Temple and Schur bounds for Mn₄ as a square

All 4 sites are Mn³⁺ (s = 2). H = Σ J Sᵢ·Sⱼ over 4 bonds (model values, cm⁻¹):
J = 20 on 1–2, 1–4
J = −8 on 2–3, 3–4
Bound E(S), the lowest energy of total spin S, and find the ground state's spin.

Bounds are rounded outwards (lower ones down, upper ones up), and the squared elements w and the terms of Schur's sum are rounded up. Errors and differences come from the printed numbers.

With S(…) summing spins, H is H₀ = 20 S₁·S(2,4) − 8 S(1,2,4)·S₃ plus V = 8 S₁·S₃. If S(2,4) and S(1,2,4) have spins a and b, H₀ has Kambe's levels ε = −10 a(a+1) + 14 b(b+1) − 4 S(S+1) − 36. Also 8 S₁·S₃ ≥ −8×2×(2 + 1) = −48.

By Weyl, a sector's nth level is at least its nth ε − 48; ρ is this bound for n = 2. Its first Kambe state has ⟨H⟩ = η ≥ E, where each bond of V adds J × projection factors × the dot product of the groups it joins. V's squared elements w to other states follow from 6j symbols, and only nonzero ones are listed. Temple gives E ≥ η − Σw/(ρ − η) if η < ρ. The Schur complement gives E ≥ L if L < ρ and Σ w/(ε − 48 − L) ≤ η − L.

S = 4, 15 multiplets: (a, b) = (4, 2) at ε = −232, (3, 2) at −152, (4, 3) at −148, (2, 2) at −92, …
  η = −232 + 8×(−2/3)×4 = −760/3, between −253.334 and −253.333, and ρ = −200.
  To (4, 3) at −148: w = 8²×500/63 < 508
  Temple: E ≥ −253.334 − 508/53.333 ≥ −262.86.
  Schur: L = −261.14 works, as 508/65.14 ≤ 7.799 ≤ 7.806.

S = 3, 17 multiplets: (a, b) = (4, 2) at ε = −200, (3, 1) at −176, (3, 2) at −120, (2, 1) at −116, …
  η = −200 + 0 = −200, and ρ = −224.
  To (4, 3) at −116: w = 8²×60/7 < 548.6
  Temple fails, as η ≥ ρ.
  Schur: L = −224.01 works, as 548.6/60.01 ≤ 9.142 ≤ 24.01. Only L < ρ stops L from rising, although V doesn't couple the first state to the second.

S = 5, 10 multiplets: (a, b) = (4, 3) at ε = −188, (3, 3) at −108, (4, 4) at −76, (2, 3) at −48, …
  η = −188 + 8×(−1/12)×6 = −192, and ρ = −156.
  To (4, 4) at −76: w = 8²×33/4 = 528
  Temple: E ≥ −192 − 528/36 ≥ −206.67.
  Schur: L = −199.04 works, as 528/75.04 ≤ 7.037 ≤ 7.04.

S = 2, 16 multiplets: (a, b) = (4, 2) at ε = −176, (3, 1) at −152, (2, 0) at −120, (3, 2) at −96, …
  η = −176 + 8×(−2/3)×(−3) = −160, and ρ = −200.
  To (4, 3) at −92: w = 8²×40/7 < 365.8
  Temple fails, as η ≥ ρ.
  Schur: L = −200.01 works, as 365.8/60.01 ≤ 6.096 ≤ 40.01. Only L < ρ stops L from rising, although V doesn't couple the first state to the second.

Diagonalization certifies −258.0996 ≤ E(4) ≤ −258.0995. Errors from that upper end, relative to η − E ≈ −253.333 + 258.0995 = 4.7665, with Schur and Ritz keeping the lowest Kambe states exactly:
  Weyl: ≥ −280 (459%)
  Temple: ≥ −262.86 (99.9%)
  1 to 2 states: ≥ −261.14 (64%), ≤ −253.333 (100%)
  3 to 5 states: ≥ −258.131 (0.66%), ≤ −257.97 (2.7%)
  9 states: ≥ −258.0997 (<0.01%), ≤ −258.0989 (0.013%)
Second-order perturbation theory, −253.333 − 508/84 ≈ −259.38, is too low by 27% of η − E.

For other spins Weyl gives E(1) ≥ −208 from (4, 2), E(0) ≥ −200 from (4, 2), E(6) ≥ −172 from (4, 4), and no less for the rest. So S = 4 is lowest, by between −224.01 + 258.0995 = 34.0895 and −200 + 258.0996 = 58.0996 cm⁻¹.